Is there a gap in a qubit chain with the moves 001 ↔ 100 and 101 ↔ 110?

Each site of an infinite chain has the states |0⟩, |1⟩, and H = Σhᵢ, where hᵢ acts on 3 consecutive sites as P₁ + P₂ + P₃, with orthogonal projectors on
P₁: |001⟩ − 2|100⟩
P₂: 3|101⟩ − 2|110⟩
P₃: |010⟩
Bound Δ, the infimum of the positive spectrum over all finite defects and domain walls between zero-energy states.

All bounds are rounded outwards (lower ones down, upper ones up). The percentage width comes from the printed bounds, as does the percentage after “at least”, which is rounded down.

The moves conserve the count N(1). Up to period 3, the repeating patterns on which no term acts are 0 and 1.

Upper bounds. H maps a finite defect in such patterns only to other shapes and positions of it, and any positive level among these is at least Δ (z is the Bloch phase per step, tried at ±1). A search of hundreds of defects for low levels gave these examples:
- …000 1 000… only hops, in steps of 2. On it 5H = 10 − 2z − 2z⁻¹. At z = 1 this is 6/5.
- …111 0 111… only hops, in steps of 1. On it 13H = 13 − 6z − 6z⁻¹. At z = 1 this is 1/13.

On 4 sites, h₁+h₂ splits the strings on which it acts into connected classes:
0001 0100: [[1,−2], [−2,9]]/5, characteristic polynomial 5x² − 10x + 1, eigenvalues (5 − 2√5)/5, (5 + 2√5)/5
0010 1000: [[6,−2], [−2,4]]/5, characteristic polynomial 5x² − 10x + 4, eigenvalues (5 − √5)/5, (5 + √5)/5
0011 1001 1010 1100: [[13,−26,0,0], [−26,65,0,−26], [0,0,110,−30], [0,−26,−30,72]]/65, characteristic polynomial 325x⁴ − 1300x³ + 1593x² − 586x + 4, eigenvalues 0.00696, 0.665, 1.34, 1.99
0101 0110: [[22,−6], [−6,4]]/13, characteristic polynomial 13x² − 26x + 4, eigenvalues (13 − 3√13)/13, (13 + 3√13)/13
1011 1101 1110: [[9,−6,0], [−6,13,−6], [0,−6,4]]/13, eigenvalues 0, 7/13, 19/13

On 5 sites, h₁+h₂+h₃ has these lowest classes:
00001 00100 10000: [[1,−2,0], [−2,10,−2], [0,−2,4]]/5, characteristic polynomial 25x³ − 75x² + 46x − 4, eigenvalues 0.104, 0.701, 2.19
00011 01001 01010 01100: [[13,−26,0,0], [−26,130,0,−26], [0,0,175,−30], [0,−26,−30,72]]/65, characteristic polynomial 325x⁴ − 1950x³ + 3643x² − 2126x + 188, eigenvalues 0.107, 0.873, 2.19, 2.83
00101 00110 10001 10010 10100 11000: [[123,−30,−26,0,0,0], [−30,33,0,−26,0,0], [−26,0,65,0,−26,0], [0,−26,0,130,0,−26], [0,0,−26,0,162,−30], [0,0,0,−26,−30,72]]/65, eigenvalues 0.248, 0.768, 0.907, 2.09, …
00111 10011 10101 10110 11001 11010 11100: [[13,−26,0,0,0,0,0], [−26,65,0,0,−26,0,0], [0,0,155,−30,−30,0,0], [0,0,−30,65,0,−30,0], [0,−26,−30,0,85,0,−26], [0,0,0,−30,0,130,−30], [0,0,0,0,−26,−30,72]]/65, eigenvalues 0.00850, 0.484, 0.817, 1.07, …
01011 01101 01110: [[22,−6,0], [−6,13,−6], [0,−6,4]]/13, characteristic polynomial (x − 1)(169x² − 338x + 16), eigenvalues (13 − 3√17)/13, 1, (13 + 3√17)/13

Lower bounds. Let εₘ be the least nonzero level of m consecutive terms with open ends. Terms more than 2 apart commute, so their products are ≥ 0, and ‖h‖ ≤ 1. Squaring the block and adding its translates, as Knabe did, then gives Δ ≥ (mεₘ − 2²)/(m − 2), which no length below makes positive. More flexibly, a semidefinite program makes Σᵢⱼhᵢhⱼ/(m − |i − j|) − γΣhᵢ/m + Y⊗1 − 1⊗Y ≥ 0 on the block, where Y acts on the excited states of m − 1 terms, within each class of strings that they connect. Over all translates Y cancels and only distant products are missing, so H² ≥ γH and Δ ≥ γ.
m | largest matrix | εₘ ≥ | in the class of | unknowns in Y | γ | seconds
3 | 7 | 0.00850 | 00111 | 22 | fails (≈ −0.14) | 0.03
4 | 13 | 0.00889 | 001111 | 80 | 0.0769230 | 0.06
5 | 24 | 0.00686 | 0101111 | – | not run | <0.01
6 | 46 | 0.00286 | 01011111 | – | not run | 0.01
7 | 86 | 0.00123 | 010111111 | – | not run | 0.03
8 | 166 | 0.000538 | 0101111111 | – | not run | 0.07
9 | 314 | 0.000237 | 01011111111 | – | not run | 0.4

What mattered at m = 4. Each version of that inequality is limited by a worst block state (uncertified), whose products at distance 0, 1, … add up to about the best γ, in units of its energy. With Y = 0 it has 45, 40, 12, 3% of its energy on successive terms, whereas Y forces equal shares.
version | % of its energy in the leading parts of h | products by distance | γ
Y = 0 | P₂: 59, P₃: 26, P₁: 15 | 1.000, −0.945, −0.527, 0.002 | none
no products beyond distance 2 | P₃: 40, P₁: 38, P₂: 22 | 1.0000, −0.8490, −0.1139 | 0.0370
full | P₂: 100 | 1.0000, −0.9231, ≈0, ≈0 | 0.0769230

So 0.0769230 ≤ Δ ≤ 1/13, a width of under 0.001% of the upper bound. The level ε₉ ≤ 0.000238, with 28, 40, 18, 8, 3, 2, 1, <1, ≈0% of its energy on successive terms, lies at least 99% below Δ: the ends put it inside the bulk gap.